The one-dimensional soft-Coulomb model of Li₂²⁺

Four electrons on a continuous line repel by w(r) = 1/√(r² + 2.25), in atomic units. Fixed nuclei of charges 3 and 3 at x = −0.5 and 0.5 attract each with v(x) = −3/√((x + 0.5)² + 2.25) − 3/√((x − 0.5)² + 2.25). E is the lowest singlet, and E′ the second singlet. Nuclear repulsion is not included.

Bounds, including those on v, orbital energies and Onsager's cost, are rounded outwards (lower ones down, upper ones up). Gaps and the percentage recovered come from the printed numbers.

Cutting the line at ±13 with Neumann conditions can only lower E, and v ≥ −0.460 outside. With one, two, three or four electrons out there, their repulsion dropped and the rest bounded as below, the energy is at least −7.652 − 0.460 = −8.112, −6.078 − 2 × 0.460 = −6.998, −3.322 − 3 × 0.460 = −4.702 or −4 × 0.460 = −1.840. So a lower bound for |x| < 13 holds on the whole line, up to −8.112.

At the nuclei, v(0.5) = −3/√3.25 − 2 = −3.664. Inside the cuts, orbitals 1 to 6 have energies of at least −3.322, −2.483, −1.864, −1.429, −1.120, −0.897. Dropping w gives E ≥ −2 × 3.322 − 2 × 2.483 = −11.610.

Onsager: w is positive definite, so the four electrons with countercharges 1.7 and 1.7 at −0.5 and 0.5 have energy ≥ 0, self-terms included. In place of their repulsion, v becomes −1.3/√((x + 0.5)² + 2.25) − 1.3/√((x − 0.5)² + 2.25), at a cost of ½(4 + 1.7² + 1.7²)w(0) + 2.89w(1) ≤ 4.864. The new levels inside the cuts give E ≥ −2 × 1.349 − 2 × 0.866 − 4.864 = −9.294, recovering 82% of w's effect (about 2.82).

A preliminary trial state gives E ≤ −8.78. Bazley's inequality w ≥ P[P(w + c)⁻¹P]⁻¹P − c holds for any projection P and shift c > 0. If P keeps the orbital products with energy under the cutoff −8.78 + 6c, all others stay at or above −8.78, and a finite matrix gives the bound. Projected singly, the pairs in the orbitals (1,1,2,2), even or odd under exchange, would trade means for harmonic means:
pair | number | ⟨w⟩ | 1/⟨1/(w + 0.15)⟩ − 0.15
(1,1) even | 1 | 0.571 | 0.557
(1,2) odd | 3 | 0.496 − 0.057 ≈ 0.439 | 0.421
(1,2) even | 1 | 0.496 + 0.057 ≈ 0.553 | 0.534
(2,2) even | 1 | 0.469 | 0.430
First order is about −11.610 + 0.571 + 3 × 0.439 + 0.553 + 0.469 ≈ −8.700. The cutoff −7.88 keeps 107 singlets and gives −8.790. The best trial state's main configurations in the first eight orbitals have these uncertified weights.
orbitals | energy | in that matrix's lowest state | in the best trial state
(1,1,2,2) | −2 × 3.322 − 2 × 2.483 = −11.610 | 0.9112 | 0.9099
(1,1,2,4) | −2 × 3.322 − 2.483 − 1.429 = −10.556 | 0.0630 | 0.0637
(1,2,2,3) | −3.322 − 2 × 2.483 − 1.864 = −10.152 | 0.0180 | 0.0183
(1,1,3,3) | −2 × 3.322 − 2 × 1.864 = −10.372 | 0.0068 | 0.0068
(1,1,2,6) | −2 × 3.322 − 2.483 − 0.897 = −10.024 | 0.0004 | 0.0004
(1,1,4,4) | −2 × 3.322 − 2 × 1.429 = −9.502 | 0.0002 | 0.0002
all others | – | 0.0004 | 0.0007

Rayleigh–Ritz with walls at ±13 gives upper bounds, and gaps are relative to w's effect, 2.82.
c | cutoff | Neumann states | lower | upper | gap | time
0.15 | −7.88 | 107 | −8.7896 | −8.7866 | 0.11% | 0.13 s
0.3 | −6.98 | 271 | −8.7879 | −8.7868 | 0.039% | 0.22 s
0.5 | −5.78 | 744 | −8.78727 | −8.78691 | 0.013% | 0.58 s
At the fixed cutoff −6.98, c = 0.015 gives −8.78879, c = 0.15 gives −8.78822, c = 0.3 gives −8.78790 and c = 0.33 gives only the omitted states' −6.98 − 6 × 0.33 = −8.96. Altogether −8.78727 ≤ E ≤ −8.78691.

The same method encloses the other state.
state | bound without w (inside the cuts) | main orbitals and weight | lower | upper | minus E
second singlet | −10.991 | (1,1,2,3), 77% | −8.30792 | −8.30760 | [0.47899, 0.47967]

Moving the two nuclei gives:
distance | nuclear repulsion | that plus E | E′ − E
0.5 | 9w(0.5) = 5.6921 | [−3.24090, −3.24050] | [0.47830, 0.47990]
1 | 9w(1) = 4.992302 | [−3.79497, −3.79460] | [0.47899, 0.47967]
1.5 | 9w(1.5) = 4.2426 | [−4.32832, −4.32737] | [0.47719, 0.47902]
2.5 | 9w(2.5) = 3.0870 | [−4.95199, −4.95129] | [0.47037, 0.47166]
The total falls at each step outwards.